Raising a lower bound a few operators at a time: 6 electrons in 5 orbitals of ketene with its C1–C2–O angle at 180°

Ketene (C₂H₂O, SMILES C=C=O, with its heavy atoms numbered from the left), with its C1–C2–O angle set to 180°. Bond lengths in Å: C1–C2 1.29; C2–O 1.16; C1–H5 1.07. We keep 6 electrons in 5 localized RHF/6-31G orbitals, and freeze the other 16. Filled in the mean field: 1 = σ(C1–H5), 2 = p(O), 3 = π(C1–C2). Empty: 4 = π*(C1–C2–O), 5 = σ*(C1–H5).

Let a_p and b_p remove an up and a down electron from orbital p, and E_pq = a_p†a_q + b_p†b_q. Then H = Σ h_pq E_pq + ½ Σ (pq|rs) (E_pq E_rs − δ_qr E_ps) is defined by these rounded integrals, with h_pq = h_qp and (pq|rs) = (qp|rs) = (rs|pq). Any others are set to zero. That can drop small repulsion integrals, apart from their mean field, which we add to h. With that and the rounding, this H is only a model of the active space. Energies are in millihartree.
h11 = −2576, h22 = −2229, h33 = −2245, h44 = −1930, h55 = −1648, h15 = −201, h23 = −98, h24 = 49, h34 = −39
(11|11) = 675, (11|22) = 201, (11|33) = 407, (11|44) = 363, (11|55) = 637, (22|22) = 701, (22|33) = 281, (22|44) = 403, (22|55) = 195, (33|33) = 472, (33|44) = 451, (33|55) = 396, (44|44) = 497, (44|55) = 353, (55|55) = 652
(12|12) = 2, (13|13) = 25, (14|14) = 19, (15|15) = 155, (23|23) = 15, (24|24) = 83, (34|34) = 124, (35|35) = 15, (45|45) = 13
(11|15) = 5, (11|23) = −24, (11|24) = −54, (11|34) = 99, (22|15) = 23, (22|23) = 17, (22|24) = 140, (22|34) = −84, (33|15) = 83, (33|23) = 2, (33|24) = −63, (33|34) = 22, (44|15) = 74, (44|23) = 20, (44|24) = −31, (44|34) = −41, (55|15) = −20, (55|23) = −24, (55|24) = −52, (55|34) = 99
(12|13) = −6, (12|14) = −6, (12|35) = −4, (12|45) = −4, (13|14) = 20, (13|25) = −4, (13|35) = 17, (13|45) = 15, (14|25) = −3, (14|35) = 14, (14|45) = 14, (15|23) = −7, (15|24) = −15, (15|34) = 33, (23|24) = −8, (23|34) = −39, (24|34) = −7, (25|35) = −3, (25|45) = −3, (35|45) = 14

E₀ is the lowest energy of this finite-basis H for 6 electrons with total spin 0. ⟨H⟩ is linear in the moments γ_pq = ⟨E_pq⟩ and Γ(pq|rs) = ⟨E_pq E_rs⟩ − δ_qr γ_ps, the spin-free one- and two-electron reduced density matrices (RDMs). As H is real, we can take the state to be real, with γ_pq = γ_qp and Γ(pq|rs) = Γ(rs|pq) = Γ(qp|sr). Minimizing ⟨H⟩ over all values of the moments that meet a chosen set of necessary conditions is a semidefinite program, and gives a lower bound (the variational 2-RDM method, or bootstrap).

Our operators are the excitations E_pq, the triplet excitations M_pq = √6 b_p†a_q, the singlet pairs S_pq = b_q a_p + b_p a_q, the triplet pairs T_pq = √6 a_q a_p, the hole pairs S† and T†, and c_p = √2 a_p and c†. The square roots only clear fractions. Averaging a state over all directions of its spin leaves γ and Γ unchanged, so we always do so, for trial states too. Then γ and Γ determine the averages of our operators' products. Normal ordering gives
⟨E_pq†E_rs⟩ = δ_pr γ_qs + Γ(qp|rs)
⟨M_pq†M_rs⟩ = 3δ_pr γ_qs − Γ(qp|rs) − 2Γ(qs|rp)
⟨S_pq†S_rs⟩ = Γ(pr|qs) + Γ(ps|qr)
⟨T_pq†T_rs⟩ = Γ(pr|qs) − Γ(ps|qr)
For holes, add 2δ_pq w_rs + 2δ_rs w_pq − δ_ps w_rq − δ_rq w_ps to each Γ(pq|rs), where w = δ − γ.

The N-representability conditions that we impose are:
- Sum rules, two for the number of electrons and one for the total spin: Σ γ_pp = 6, Σ_r Γ(pq|rr) = 5γ_pq and Σ_r Γ(pr|rq) = −γ_pq.
- Box bounds: 0 ≤ γ_pp ≤ 2, 0 ≤ Γ(pp|qq) ≤ 4, and any other γ is within ±1 and Γ within ±2.
- ⟨A†A⟩ ≥ 0 for each single operator A above.
- The square O†O has ⟨O†O⟩ ≥ 0 for every real combination O of the operators in a chosen basis, so that their moment matrix ⟨A†B⟩ is positive semidefinite. It has a block for each type of operator, and the constant 1 counts as type E. Complete blocks give the P (S, T), Q (S†, T†) and G (E, M) conditions.

This H is small enough to diagonalize, so we do that first. To make a trial state, we take the main kets of the exact lowest state, and optimize and round their amplitudes. This trial state, which we don't normalize, gives an upper bound. In its kets, pq creates the singlet pair a_p†b_q† + a_q†b_p†, and pp creates a_p†b_p†.
ψ = 200|11 22 33⟩ − 30|11 22 44⟩ − 17|22 33 55⟩ − 11|11 33 44⟩ − 5|11 23 44⟩ − 4|11 22 34⟩ + 3|13 22 45⟩ + 3|22 44 55⟩ + 2|15 24 33⟩ − 2|22 33 44⟩ − |11 22 55⟩ + |14 25 33⟩ − |15 22 34⟩ + |33 44 55⟩
Its energy is U ≈ −8819.527, and its correlation energy, counted from its first ket, is 40. The orbitals hold 1.98, 1.99, 1.95, 0.05 and 0.02 electrons, each rounded separately. By the gap we mean U minus the lower bound, and by a gain or loss a rise or fall of the lower bound. We also solve with complete blocks beforehand, and use that bound and E₀ to judge our progress and decide when to stop.

We start with the operators that come nearest to annihilating ψ, those whose ⟨A†A⟩ in ψ is under 0.5 times its average over all states with this number and spin:
Block E: all but the constant, E11, E22, E33, E41, E42, E43, E51, E52 and E53
Block M: all but M41, M42, M43, M51, M52 and M53
Block S: all but S11, S12, S13, S22, S23 and S33
Block S†: all but S44†, S45† and S55†
Block T: all but T12, T13 and T23
Block T†: all but T45†
Block c: c4, c5
Block c†: c1†, c2†, c3†
The bound is then −9876.

At each step we look for single operators or small groups that would rule out the current minimizer, and shortlist them, mainly by cheap estimates that use ψ. We try each candidate by solving again, and keep the one that raises the bound most per operator. Those that we show or work through are picked afterwards: the winner, and a sample that favours large gains and violations. Choices are made before rounding, and ties or very near ties are broken arbitrarily. Gains, losses and computed bounds follow from the rounded gaps, so a very small gain or loss shows as zero. Moments, matrix entries, weights and other diagnostics are each rounded from unrounded values, so they can disagree in the last digits, or show as zero when small. Numbers are computed in floating point unless they are called proved. Proved bounds are rounded outwards, and the windows between them come from the printed numbers, as do percentages. By the minimizer we mean the optimal moments, taken near their analytic centre if they aren't unique.

The dual solution is a certificate: it writes ⟨H⟩ as the bound plus nonnegative terms, such as weighted squares. A term's slack is its value in ψ, so the slacks add up to the gap and show where the bound, or ψ, falls short. In a tight certificate, an operator's square can therefore have a large weight only if the operator nearly annihilates ψ. A certificate's split into squares isn't unique, so squares that we quote in different places can come from different splits.

Step 1. The gap is 1056. We try 37 candidates, and show 13.
Terms with most slack, taking at most one from each block: 155(2 + Γ(15|15)) has 284; 124(2 + Γ(34|34)) has 212.
(a) The minimizer has Γ(11|34) = −2 (−0.07 in ψ; coefficient 198 in ⟨H⟩, counting every term with this moment), Γ(13|41) = 1 (0.03 in ψ; coefficient 40 in ⟨H⟩), Γ(11|33) = 4, Γ(11|44) = 0, Γ(13|31) = −2 and Γ(14|41) = 0. For O = T14 + 0.4 T13,
⟨O†O⟩ = [Γ(11|44) − Γ(14|41)] + 0.16[Γ(11|33) − Γ(13|31)] + 0.8[Γ(11|34) − Γ(13|41)] = 0.00 + 0.96 − 2.40 = −1.44, against 1.0 in ψ.
Adding T13 would constrain Γ(15|34) and Γ(14|35), whose box-bound terms have slack 129 + 55 = 184. It gains 4. The new minimizer satisfies this square mainly by moving Γ(11|34) from −2 to −0.01.
(b) The minimizer has Γ(15|15) = −2 (−0.17 in ψ; coefficient 155 in ⟨H⟩) and Γ(14|25) = 2 (0.00 in ψ; coefficient −6 in ⟨H⟩). For A = M15, B = M24 and C = M51,
⟨A†A⟩ = 3γ55 − 2Γ(11|55) − Γ(15|51) = 0
⟨A†B⟩ = −2Γ(12|45) − Γ(15|42) = 0, ⟨B†B⟩ = 3γ44 − 2Γ(22|44) − Γ(24|42) = 0
⟨A†C⟩ = −3Γ(15|15) = 6, ⟨B†C⟩ = −2Γ(14|25) − Γ(15|24) = −6, ⟨C†C⟩ = 3γ11 − 2Γ(11|55) − Γ(15|51) = 6
So O = A − B − C has ⟨O†O⟩ = −18, against 5.0 in ψ.
Adding M51 would constrain Γ(15|15), Γ(15|34), Γ(15|24), Γ(14|35) and Γ(14|25), whose box-bound terms have slack 284 + 129 + 59 + 55 + 12 = 539. It gains 394.
(c) The minimizer has Γ(15|24) = 2 (0.03 in ψ; coefficient −30 in ⟨H⟩), Γ(15|15) = −2 (−0.17 in ψ; coefficient 155 in ⟨H⟩), γ11 = 2, γ44 = 0, γ55 = 0, Γ(15|42) = 0, Γ(15|51) = 0 and Γ(24|42) = 0. For O = E15 − E24 + E51,
⟨O†O⟩ = [γ55 + Γ(15|51)] + [γ44 + Γ(24|42)] + [γ11 + Γ(15|51)] − 2Γ(15|42) + 2Γ(15|15) − 2Γ(15|24) = 0.00 + 0.00 + 2.00 + 0.00 − 4.00 − 4.00 = −6.00, against 1.6 in ψ.
Adding E51 would constrain Γ(15|15), Γ(15|34) and Γ(15|24), whose box-bound terms have slack 284 + 129 + 59 = 472. It gains 470.
Gains from other candidates: the constant → 4; E42 → 241; E43 → 372; M41 → 266; M43 → 340; M53 → 218; S11 → 333; S23 → 41; S44† → 457; S55† → 337.
We keep E51, which moves an electron from σ(C1–H5) to σ*(C1–H5). The new certificate has E51 in the square of E15 + 0.43 E34 + 0.21 E51 − 0.19 E24 + …, with weight 363, and its cross terms with E51 supply all of the coefficient 155 of Γ(15|15) in ⟨H⟩.

Step 2. The gap is 586. We try 32 candidates, and show 8.
Slack in each block or other part of the certificate, leaving out any that rounds to zero: box bounds 545, E 23, M 7, S 5, S† 5, T† 1.
(a) The minimizer has γ34 = −1.00 (−0.03 in ψ; coefficient −78 in ⟨H⟩), Γ(33|34) = −1.00 (−0.04 in ψ; coefficient 44 in ⟨H⟩), γ33 = 1.98, γ44 = 0.02, Γ(33|33) = 1.96 and Γ(34|43) = 0.01. For O = E34 + 0.4 E33,
⟨O†O⟩ = [γ44 + Γ(34|43)] + 0.16[γ33 + Γ(33|33)] + 0.8[γ34 + Γ(33|34)] = 0.03 + 0.63 − 1.60 = −0.94, against 0.62 in ψ.
Adding E33 gains 2.
(b) The minimizer has Γ(24|34) = 2 (0.05 in ψ; coefficient −14 in ⟨H⟩) and Γ(24|24) = −2 (−0.11 in ψ; coefficient 83 in ⟨H⟩). For A = S22†, B = S23† and C = S44†,
⟨A†A⟩ = 4 − 4γ22 + 2Γ(22|22) = 0.00
⟨A†B⟩ = −2γ23 + 2Γ(22|23) = 0.00, ⟨B†B⟩ = 2 − γ22 − γ33 + Γ(22|33) + Γ(23|32) = 0.00
⟨A†C⟩ = 2Γ(24|24) = −4, ⟨B†C⟩ = 2Γ(24|34) = 4, ⟨C†C⟩ = 4 − 4γ44 + 2Γ(44|44) = 3.91
So O = A − B + C has ⟨O†O⟩ = −12, against 3.3 in ψ.
Adding S44† would constrain Γ(34|34), Γ(24|24), Γ(14|14) and Γ(24|34), whose box-bound terms have slack 212 + 157 + 38 + 27 = 434. It gains 439.
(c) The minimizer has Γ(24|34) = 2 (0.05 in ψ; coefficient −14 in ⟨H⟩) and Γ(34|34) = −2 (−0.29 in ψ; coefficient 124 in ⟨H⟩). For A = M24, B = M34 and C = M43,
⟨A†A⟩ = 3γ44 − 2Γ(22|44) − Γ(24|42) = 0.00
⟨A†B⟩ = −2Γ(23|44) − Γ(24|43) = 0.00, ⟨B†B⟩ = 3γ44 − 2Γ(33|44) − Γ(34|43) = 0.01
⟨A†C⟩ = −3Γ(24|34) = −6, ⟨B†C⟩ = −3Γ(34|34) = 6, ⟨C†C⟩ = 3γ33 − 2Γ(33|44) − Γ(34|43) = 5.87
So O = A − B + C has ⟨O†O⟩ = −18, against 4.0 in ψ.
Adding M43 would constrain Γ(34|34), Γ(14|35), Γ(24|34) and Γ(22|34), whose box-bound terms have slack 212 + 55 + 27 + 2 = 296. It gains 297.
Gains from other candidates: E43 → 247; M42 → 194; S13 → 60; S33 → 240; T13 → 40.
We keep S44†, which puts a singlet pair into π*(C1–C2–O). To see why S33† and S44† go together, note that S33†|11 22 44⟩ = S44†|11 22 33⟩. These kets have amplitudes −30 and 200 in ψ, so they cancel in S33† + 0.15 S44†. Its square averages to 0.00012 in ψ, against 0.088 for S33† alone. The new certificate has S44† in the square of S33† + 0.67 S22† + 0.28 S44† + 0.15 S11† + …, with weight 109, and its cross terms with S44† supply all of the coefficient 124 of Γ(34|34) in ⟨H⟩.

Step 3. The gap is 146.9. We try 28 candidates, and show 10.
Terms with most slack: 28(2 + Γ(14|35)) has 55; 15(2 + Γ(35|35)) has 30.
(a) The minimizer has Γ(14|35) = −2 (−0.02 in ψ; coefficient 28 in ⟨H⟩). For A = S13† and B = S45†,
⟨A†A⟩ = 2 − γ11 − γ33 + Γ(11|33) + Γ(13|31) = 0.01
⟨A†B⟩ = Γ(14|35) + Γ(15|34) = −2.46, ⟨B†B⟩ = 2 − γ44 − γ55 + Γ(44|55) + Γ(45|54) = 1.87
So O = A + 0.7B has ⟨O†O⟩ = −2.5, against 0.85 in ψ.
Adding S45† would constrain Γ(14|35) and Γ(14|25), whose box-bound terms have slack 55 + 12 = 67. It gains 76.1.
(b) The minimizer has Γ(25|35) = 2 (0.00 in ψ; coefficient −6 in ⟨H⟩), γ33 = 1.90, γ55 = 0.03, Γ(22|55) = 0.05, Γ(25|52) = −0.02, Γ(33|55) = 0.04 and Γ(35|53) = −0.02. For O = M25 + 0.6 M53,
⟨O†O⟩ = [3γ55 − 2Γ(22|55) − Γ(25|52)] + 0.36[3γ33 − 2Γ(33|55) − Γ(35|53)] − 3.6Γ(25|35) = 0.01 + 2.03 − 7.20 = −5.16, against 2.1 in ψ.
Adding M53 would constrain Γ(14|35), Γ(35|35) and Γ(25|35), whose box-bound terms have slack 55 + 30 + 12 = 97. It gains 100.1.
(c) The minimizer has Γ(35|35) = −2 (−0.01 in ψ; coefficient 15 in ⟨H⟩) and Γ(25|53) = 0.00. For O = E25 − E35 − E53,
⟨O†O⟩ = [γ55 + Γ(25|52)] + [γ55 + Γ(35|53)] + [γ33 + Γ(35|53)] − 2Γ(25|53) − 2Γ(25|35) + 2Γ(35|35) = 0.01 + 0.01 + 1.88 + 0.00 − 4.00 − 4.00 = −6.10, against 1.9 in ψ.
Adding E53 would constrain Γ(14|35), Γ(35|35) and Γ(25|35), whose box-bound terms have slack 55 + 30 + 12 = 97. It gains 93.6.
Gains from other candidates: E41, E52 and E53 → 107.2; E43 → 17.7; E52 → 23.5; M52 → 24.2; S13 → 60.6; T12 → 8.8; T12 and T13 → 40.1.
We keep M53, which moves an electron from π(C1–C2) to σ*(C1–H5) and flips its spin.

Step 4. The gap is 46.8. We try 24 candidates, and show 9.
Slack by part: box bounds 12.0, E 16.4, M 14.0, S 1.6, S† 2.5, T† 0.3.
Terms with most slack: the square of E15 + 0.22 E51 − 0.21 E24 + 0.11 E55 + … with weight 344 has 13; 6.0(2 − Γ(14|25)) has 12.
(a) The minimizer has Γ(14|25) = 2 (0.00 in ψ; coefficient −6 in ⟨H⟩), γ11 = 1.95, γ55 = 0.05, Γ(14|41) = −0.04 and Γ(25|52) = −0.04. For O = E25 − 0.6 E41,
⟨O†O⟩ = [γ55 + Γ(25|52)] + 0.36[γ11 + Γ(14|41)] − 1.2Γ(14|25) = 0.01 + 0.69 − 2.40 = −1.70, against 0.69 in ψ.
Adding E41 gains 15.3.
(b) The minimizer has γ44 = 0.07, Γ(11|55) = 0.04, Γ(15|24) = 0.09, Γ(15|51) = 0.04, Γ(22|44) = 0.11 and Γ(24|42) = −0.05. For O = M24 + 0.5 M51,
⟨O†O⟩ = [3γ44 − 2Γ(22|44) − Γ(24|42)] + 0.25[3γ11 − 2Γ(11|55) − Γ(15|51)] − [2Γ(14|25) + Γ(15|24)] = 0.04 + 1.43 − 4.09 = −2.62, against 1.5 in ψ.
Adding M51 gains 24.7.
Gains from other candidates: M41 → 14.9; M42 → 11.6; S12 → 11.2; S13 → 4.6; S45† → 17.6; S55† → 11.3; T12 → 7.0.
We keep M51, which moves an electron from σ(C1–H5) to σ*(C1–H5) and flips its spin. Note that M15|22 33 55⟩ = −M51|11 22 33⟩. These kets have amplitudes −17 and 200 in ψ, so they cancel in M15 − 0.085 M51. Its square averages to 0.0016 in ψ, against 0.045 for M15 alone. The new certificate has M51 in the square of M15 − 0.4 M33 − 0.27 M44 − 0.14 M51 + …, with weight 110, and its cross terms with M51 supply 94 of the coefficient 155 of Γ(15|15) in ⟨H⟩.

If a square averages to −v at the minimizer, forcing it up to zero should raise the bound by about kv²/2, where k is its stiffness. A new operator often gains more than that, since it allows other squares too. One extra solve gives the stiffness of every square: 1/k = gᵀ(∇²Φ)⁻¹g, where g is the gradient of that average with respect to the independent moments, and Φ = −μ Σ log det is the interior-point solver's barrier, summed over the blocks and scalar inequalities, at the central path's point with μ = gap/200. These estimates can be a poor guide, so we leave them out at steps where box bounds account for much of the gap, and out of a step's table, or its set of worked examples, if that has an estimate far above the gap.

Step 5. The gap is 22.14. We try 27 candidates, and show 9.
Terms with most slack: the square of E15 − 0.46 E24 + 0.36 E34 + 0.2 E51 + … with weight 145 has 6; the square of M14 − 0.43 M45 + 0.36 M35 − 0.27 M13 + … with weight 89 has 5.
(a) The minimizer has Γ(33|44) = 0.039 (0.017 in ψ) and Γ(34|34) = −0.33 (−0.29 in ψ; coefficient 124 in ⟨H⟩). For A = M34, B = M43 and C = M51,
⟨A†A⟩ = 3γ44 − 2Γ(33|44) − Γ(34|43) = 0.173
⟨A†B⟩ = −3Γ(34|34) = 0.987, ⟨B†B⟩ = 3γ33 − 2Γ(33|44) − Γ(34|43) = 5.76
⟨A†C⟩ = −2Γ(14|35) − Γ(15|34) = 0.47, ⟨B†C⟩ = −2Γ(13|45) − Γ(15|43) = 0.04, ⟨C†C⟩ = 3γ11 − 2Γ(11|55) − Γ(15|51) = 5.88
So O = A − 0.2B − 0.08C has ⟨O†O⟩ = −0.028, against 0.044 in ψ.
Adding M43 would give the enlarged matrix the lowest eigenvalue −0.14, whose eigenvector's square has stiffness 320, which suggests a gain of 3.1. It gains 2.99.
(b) The minimizer has Γ(15|34) = −0.23 (−0.05 in ψ; coefficient 66 in ⟨H⟩). For A = E15, B = E34, C = E43 and D = E51,
⟨A†A⟩ = γ55 + Γ(15|51) = 0.04
⟨A†B⟩ = Γ(15|43) = 0.019, ⟨B†B⟩ = γ44 + Γ(34|43) = 0.06
⟨A†C⟩ = Γ(15|34) = −0.23, ⟨B†C⟩ = Γ(34|34) = −0.33, ⟨C†C⟩ = γ33 + Γ(34|43) = 1.92
⟨A†D⟩ = Γ(15|15) = −0.25, ⟨B†D⟩ = Γ(15|34) = −0.23, ⟨C†D⟩ = Γ(15|43) = 0.02, ⟨D†D⟩ = γ11 + Γ(15|51) = 1.96
So O = A + B + 0.3C + 0.2D has ⟨O†O⟩ = −0.14, against 0.052 in ψ.
Adding E43 would give eigenvalue −0.073 and stiffness 2100, so we expect 5.6. It gains 4.88.
Gains from other candidates: E42 → 2.03; S11 → 0.94; S11, S22 and S33 → 2.36; S11 and S33 → 1.74; S13 → 0.87; S23 → 0.10; S45† → 2.57.
We keep E43, which moves an electron from π(C1–C2) to π*(C1–C2–O). Note that E34|11 22 44⟩ = E43|11 22 33⟩. These kets have amplitudes −30 and 200 in ψ, so they cancel in E34 + 0.15 E43. Its square averages to 0.0040 in ψ, against 0.048 for E34 alone. The new certificate has E43 in the square of E34 + 0.7 E15 + 0.33 E23 + 0.19 E43 + …, with weight 78, and its cross terms with E43 supply 20 of the coefficient 66 of Γ(15|34) in ⟨H⟩.

Step 6. The gap is 17.26. We try 26 candidates, and show 10.
(a) The minimizer has Γ(14|35) = −0.31 (−0.02 in ψ; coefficient 28 in ⟨H⟩). For A = M15, B = M34, C = M43 and D = M51,
⟨A†A⟩ = 3γ55 − 2Γ(11|55) − Γ(15|51) = 0.09
⟨A†B⟩ = −2Γ(13|45) − Γ(15|43) = 0.06, ⟨B†B⟩ = 3γ44 − 2Γ(33|44) − Γ(34|43) = 0.17
⟨A†C⟩ = −2Γ(14|35) − Γ(15|34) = 0.66, ⟨B†C⟩ = −3Γ(34|34) = 0.96, ⟨C†C⟩ = 3γ33 − 2Γ(33|44) − Γ(34|43) = 5.76
⟨A†D⟩ = −3Γ(15|15) = 0.72, ⟨B†D⟩ = −2Γ(14|35) − Γ(15|34) = 0.66, ⟨C†D⟩ = −2Γ(13|45) − Γ(15|43) = 0.06, ⟨D†D⟩ = 3γ11 − 2Γ(11|55) − Γ(15|51) = 5.89
So O = A + 0.9B − 0.3C − 0.2D has ⟨O†O⟩ = −0.34, against 0.20 in ψ.
Adding M43 would give eigenvalue −0.18 and stiffness 250, so we expect 4.1. It gains 4.67.
(b) The minimizer has Γ(14|35) = −0.31 (−0.02 in ψ; coefficient 28 in ⟨H⟩), γ33 = 1.94, γ44 = 0.077, Γ(14|41) = −0.062 and Γ(35|53) = −0.02. For O = E14 + 0.2 E53,
⟨O†O⟩ = [γ44 + Γ(14|41)] + 0.04[γ33 + Γ(35|53)] + 0.4Γ(14|35) = 0.015 + 0.077 − 0.124 = −0.032, against 0.071 in ψ.
Adding E53 would give eigenvalue −0.038 and stiffness 1500, so we expect 1.1. It gains 2.13.
(c) The minimizer has Γ(15|15) = −0.240 (−0.17 in ψ; coefficient 155 in ⟨H⟩), Γ(11|11) = 1.96 and Γ(55|55) = 0.018. For O = S55 + 0.1 S11,
⟨O†O⟩ = 2Γ(55|55) + 0.02Γ(11|11) + 0.4Γ(15|15) = 0.036 + 0.039 − 0.096 = −0.021, against 0.0010 in ψ.
Adding S11 would give eigenvalue −0.030 and stiffness 1500, so we expect 0.68. It gains 1.59.
Gains from other candidates: E42 → 2.03; M42 → 0.94; M52 → 1.22; S11, S22 and S33 → 2.62; S11, S23 and S33 → 2.32; S11 and S33 → 2.16; S45† → 2.40.
We keep M43, which moves an electron from π(C1–C2) to π*(C1–C2–O) and flips its spin. Note that M34|11 22 44⟩ = −M43|11 22 33⟩. These kets have amplitudes −30 and 200 in ψ, so they cancel in M34 − 0.15 M43. Its square averages to 0.0050 in ψ, against 0.14 for M34 alone. The new certificate has M43 in the square of M34 − 0.62 M33 + 0.48 M15 − 0.15 M43 + …, with weight 59, and its cross terms with M43 supply 52 of the coefficient 124 of Γ(34|34) in ⟨H⟩.

Step 7. The gap is 12.59. We try 23 candidates, and show 7.
Slack by part: E 3.6, M 7.1, S 0.3, S† 1.2, T† 0.4.
The off-diagonal moments that lower the minimizer's energy most, relative to ψ, are Γ(15|15) = −0.24 (−0.17 in ψ; coefficient 155 in ⟨H⟩), Γ(22|24) = −0.033 (−0.001 in ψ; coefficient 280 in ⟨H⟩), Γ(15|33) = −0.04 (0.00 in ψ; coefficient 166 in ⟨H⟩) and Γ(22|34) = −0.037 (−0.066 in ψ; coefficient −168 in ⟨H⟩).
add | lowest eigenvector of the enlarged matrix | eigenvalue −v | eigenvector's square in ψ | k | kv²/2 | gain
E11, E33 | 0.5 E55 − 0.5 E44 + 0.4 E11 − 0.4 E33 + … | −0.028 | 0.0034 | 6400 | 2.5 | 3.80
E42 | 0.7 E15 − 0.6 E24 + 0.3 E34 − 0.1 E42 + … | −0.026 | 0.018 | 7300 | 2.5 | 2.25
M42 | 0.7 M15 − 0.6 M24 + 0.3 M34 + 0.09 M42 + … | −0.040 | 0.035 | 770 | 0.62 | 0.86
S11, S23, S33 | 0.7 S55 + 0.6 S44 + 0.1 S33 + 0.1 S11 + … | −0.087 | 0.021 | 340 | 1.3 | 3.03
S33 | 0.8 S44 + 0.4 S55 − 0.2 S34 + 0.1 S33 + … | −0.026 | 0.021 | 870 | 0.29 | 0.56
S45† | 0.9 S12† − 0.3 S13† − 0.2 S14† − 0.1 S45† + … | −0.016 | 0.021 | 1600 | 0.20 | 0.34
S55† | 0.8 S11† + 0.4 S33† − 0.4 S23† + 0.1 S55† + … | −0.049 | 0.016 | 100 | 0.12 | 1.48
We keep E42, which moves an electron from p(O) to π*(C1–C2–O). Note that E24|11 33 44⟩ = E42|11 22 33⟩. These kets have amplitudes −11 and 200 in ψ, so they cancel in E24 + 0.055 E42. Its square averages to 0.0016 in ψ, against 0.0075 for E24 alone. The new certificate has E42 in the square of E15 + 0.69 E34 − 0.68 E24 − 0.09 E42 + …, with weight 79, and its cross terms with E42 supply −14 of the coefficient −30 of Γ(15|24) in ⟨H⟩.

Step 8. The gap is 10.34. We try 22 candidates, and show 7.
Terms with most slack: the square of M45 − 0.38 M35 − 0.26 M14 + 0.12 M31 + … with weight 61 has 2.8; the square of E15 − 0.77 E24 + 0.77 E34 + 0.41 E23 + … with weight 66 has 1.0.
add | eigenvector | −v | in ψ | k | kv²/2 | gain
E11, E22 | 0.6 E55 + 0.4 E11 − 0.4 E22 + 0.3 E34 + … | −0.017 | 0.0074 | 9300 | 1.3 | 3.51
E11, E33 | 0.5 E55 − 0.5 E44 + 0.4 E11 − 0.4 E33 + … | −0.029 | 0.0040 | 7600 | 3.2 | 5.03
M41 | 0.8 M14 − 0.4 M25 + 0.4 M35 − 0.07 M41 + … | −0.027 | 0.027 | 1100 | 0.40 | 0.96
S11 | 0.9 S55 + 0.3 S44 + 0.1 S11 − 0.07 S15 + … | −0.041 | 0.022 | 920 | 0.77 | 1.77
S11, S33 | 0.7 S55 + 0.7 S44 + 0.1 S33 + 0.1 S11 + … | −0.094 | 0.022 | 380 | 1.7 | 3.48
S33 | 0.9 S44 + 0.4 S55 + 0.1 S33 − 0.1 S34 + … | −0.043 | 0.023 | 950 | 0.88 | 1.47
S55† | 0.8 S11† + 0.4 S33† − 0.3 S23† + 0.1 S55† + … | −0.056 | 0.020 | 490 | 0.77 | 1.69
We keep E11 and E33. The sum E11 + E55 counts the electrons in σ(C1–H5) and σ*(C1–H5) together, and that number fluctuates much less than its parts: its variance is 0.00048 in ψ, against 0.031 for E11 alone. The new certificate has E11 in the square of E55 + 0.88 E34 + 0.87 E11 − 0.85 E33 + …, with weight 81.

Step 9. The gap is 5.31. We try 13 candidates, and show 7.
Off the diagonal, the energy is lowered most by Γ(22|24) = −0.017 (−0.001 in ψ; coefficient 280 in ⟨H⟩), Γ(15|15) = −0.191 (−0.169 in ψ; coefficient 155 in ⟨H⟩), Γ(14|14) = −0.14 (−0.02 in ψ; coefficient 19 in ⟨H⟩) and Γ(24|24) = −0.131 (−0.107 in ψ; coefficient 83 in ⟨H⟩).
add | eigenvector | −v | in ψ | k | kv²/2 | gain
E41 | 0.8 E14 − 0.5 E25 + 0.2 E35 + 0.08 E41 + … | −0.010 | 0.011 | 3500 | 0.18 | 0.31
E53 | 0.8 E35 − 0.4 E25 + 0.3 E14 + 0.06 E53 + … | −0.0043 | 0.0075 | 17000 | 0.16 | 0.23
M41 | 0.8 M14 + 0.4 M35 − 0.4 M25 − 0.08 M41 + … | −0.032 | 0.029 | 990 | 0.51 | 0.75
M52 | 0.8 M35 + 0.5 M14 − 0.2 M45 + 0.024 M52 + … | −0.0031 | 0.021 | 2300 | 0.01 | 0.06
S11, S33 | 0.7 S55 + 0.7 S44 + 0.1 S33 + 0.1 S11 + … | −0.11 | 0.020 | 430 | 2.6 | 2.10
S33 | 0.7 S44 + 0.7 S55 + 0.1 S33 + 0.08 S34 + … | −0.052 | 0.030 | 750 | 1.0 | 0.71
S55† | 0.8 S11† + 0.6 S33† − 0.1 S23† + 0.1 S55† + … | −0.047 | 0.016 | 1800 | 2.0 | 1.65
We keep S55†, which puts a singlet pair into σ*(C1–H5).

Step 10. The gap is 3.66. We try 14 candidates, and show 9.
Slack by part: E 2.08, M 0.99, S† 0.50, T† 0.09.
Terms with most slack: the square of E13 + 0.49 E54 − 0.4 E12 + 0.39 E35 + … with weight 49 has 0.8; the square of M15 − 0.76 M33 + 0.57 M34 + 0.2 M32 + … with weight 53 has 0.42.
(a) The minimizer has Γ(15|15) = −0.177 (−0.169 in ψ; coefficient 155 in ⟨H⟩), Γ(55|55) = 0.0134 (0.0145 in ψ) and Γ(11|11) = 1.98. For O = S55 + 0.1 S11,
⟨O†O⟩ = 2Γ(55|55) + 0.02Γ(11|11) + 0.4Γ(15|15) = 0.0268 + 0.0396 − 0.0708 = −0.0044, against 0.0010 in ψ.
Adding S11 would give eigenvalue −0.016 and stiffness 2200, so we expect 0.28. It gains 0.63.
(b) The minimizer has Γ(14|25) = 0.09 (0.00 in ψ; coefficient −6 in ⟨H⟩). For A = S12† and B = S45†,
⟨A†A⟩ = 2 − γ11 − γ22 + Γ(11|22) + Γ(12|21) = 0.000
⟨A†B⟩ = Γ(14|25) + Γ(15|24) = 0.126, ⟨B†B⟩ = 2 − γ44 − γ55 + Γ(44|55) + Γ(45|54) = 1.93
So O = A − 0.06B has ⟨O†O⟩ = −0.0082, against 0.0040 in ψ.
Adding S45† would give eigenvalue −0.013 and stiffness 4800, so we expect 0.41. It gains 0.65.
(c) The minimizer has Γ(45|45) = −0.013 (0.003 in ψ; coefficient 13 in ⟨H⟩), Γ(35|35) = −0.06 (−0.01 in ψ; coefficient 15 in ⟨H⟩), Γ(13|13) = 0.01, Γ(14|14) = −0.06, Γ(33|33) = 1.95, Γ(34|34) = −0.29 and Γ(44|44) = 0.052. For O = S55 + 0.8 S44 + 0.1 S11 + 0.1 S33,
⟨O†O⟩ = 2Γ(55|55) + 1.28Γ(44|44) + 0.02Γ(11|11) + 0.02Γ(33|33) + 3.2Γ(45|45) + 0.4Γ(15|15) + 0.4Γ(35|35) + 0.32Γ(14|14) + 0.32Γ(34|34) + 0.04Γ(13|13) = 0.172 (diagonal) − 0.248 (cross terms) = −0.076, against 0.013 in ψ.
Adding S11 and S33 would give eigenvalue −0.051 and stiffness 730, so we expect 0.95. They gain 1.12, and separately they gain 0.63 and 0.26.
Gains from other candidates: E22 → 0.47; E52 → 0.12; M41 → 0.43; M42 → 0.45; M52 → 0.07; S33 → 0.26.
We keep S45†, which puts a singlet pair into π*(C1–C2–O) and σ*(C1–H5).

Step 11. The gap is 3.01. We try 14 candidates, and show 7.
add | eigenvector | −v | in ψ | k | kv²/2 | gain
E22 | 0.6 E55 + 0.6 E11 − 0.3 E44 − 0.3 E22 + … | −0.0020 | 0.00051 | 95000 | 0.19 | 0.32
E53 | 0.6 E35 + 0.5 E45 + 0.4 E14 + 0.03 E53 + … | −0.0018 | 0.0077 | 44000 | 0.07 | 0.08
M42 | 0.7 M15 − 0.6 M24 + 0.2 M34 + 0.05 M42 + … | −0.0065 | 0.0016 | 2900 | 0.06 | 0.10
S11 | 0.9 S55 + 0.3 S34 + 0.2 S44 + 0.09 S11 + … | −0.016 | 0.010 | 2800 | 0.36 | 0.49
S11, S22, S33 | 0.7 S55 + 0.6 S44 + 0.2 S34 + 0.1 S33 + … | −0.052 | 0.0043 | 750 | 1.0 | 1.02
S11, S33 | 0.8 S55 + 0.6 S44 + 0.2 S34 + 0.1 S33 + … | −0.047 | 0.0079 | 830 | 0.92 | 1.01
S33 | 0.7 S44 + 0.7 S55 + 0.3 S34 + 0.1 S33 + … | −0.022 | 0.025 | 1100 | 0.27 | 0.30
We keep S11 and S33.

With 13 operators added, the bound is −8821.527 and the gap is 2.000. We stop here, because little is left to gain in this way.

To judge what completing one block would gain, we can add up kv²/2 over the negative eigenvectors that it would have at the last minimizer:
block | lowest eigenvalue | Σ kv²/2 | gain
E | −0.0011 | 0.077 | 0.136
M | −0.0089 | 0.11 | 0.107
S | −0.0038 | 0.037 | 0.037
T | 0 | 0 | 0.000
T† | 0 | 0 | 0.000
Completing every block, which gives all of P, Q and G, would leave a gap of 1.627. Adding the T1 and T2 conditions as well, ⟨O†O + OO†⟩ ≥ 0 for every cubic O, would leave 0.217.

The sum-of-squares certificate for the conditions that we chose, rounded to rational numbers and verified in exact arithmetic, proves E₀ ≥ −8821.528. These are some of its main squares:
weight | operator | slack
377 | E15 − 0.14 E55 + 0.13 E33 − 0.13 E11 + … | 0.15
224 | S22† + 0.43 S24† + 0.18 S33† + 0.08 S44† + … | 0.03
111 | E23 − 0.92 E34 − 0.67 E55 − 0.6 E11 + … | 0.25
81 | M34 + 0.4 M24 + 0.3 M44 + 0.25 M22 + … | 0.05
79 | S11† + 0.18 S33† − 0.16 S23† + 0.1 S34† + … | 0.03
59 | M15 − 0.18 M24 + 0.13 M55 + 0.11 M22 + … | 0.11
The sum E11 + E55 counts the electrons in σ(C1–H5) and σ*(C1–H5) together, and that number fluctuates much less than its parts: its variance is 0.00048 in ψ, against 0.030 for E55 alone.

With the trial state, we have proved −8821.528 ≤ E₀ ≤ −8819.527, a window of 2.001, or 5.0% of ψ's correlation energy. Our earlier diagonalization gave E₀ ≈ −8819.738, so the lower bound is off by 1.790 and the upper by 0.211.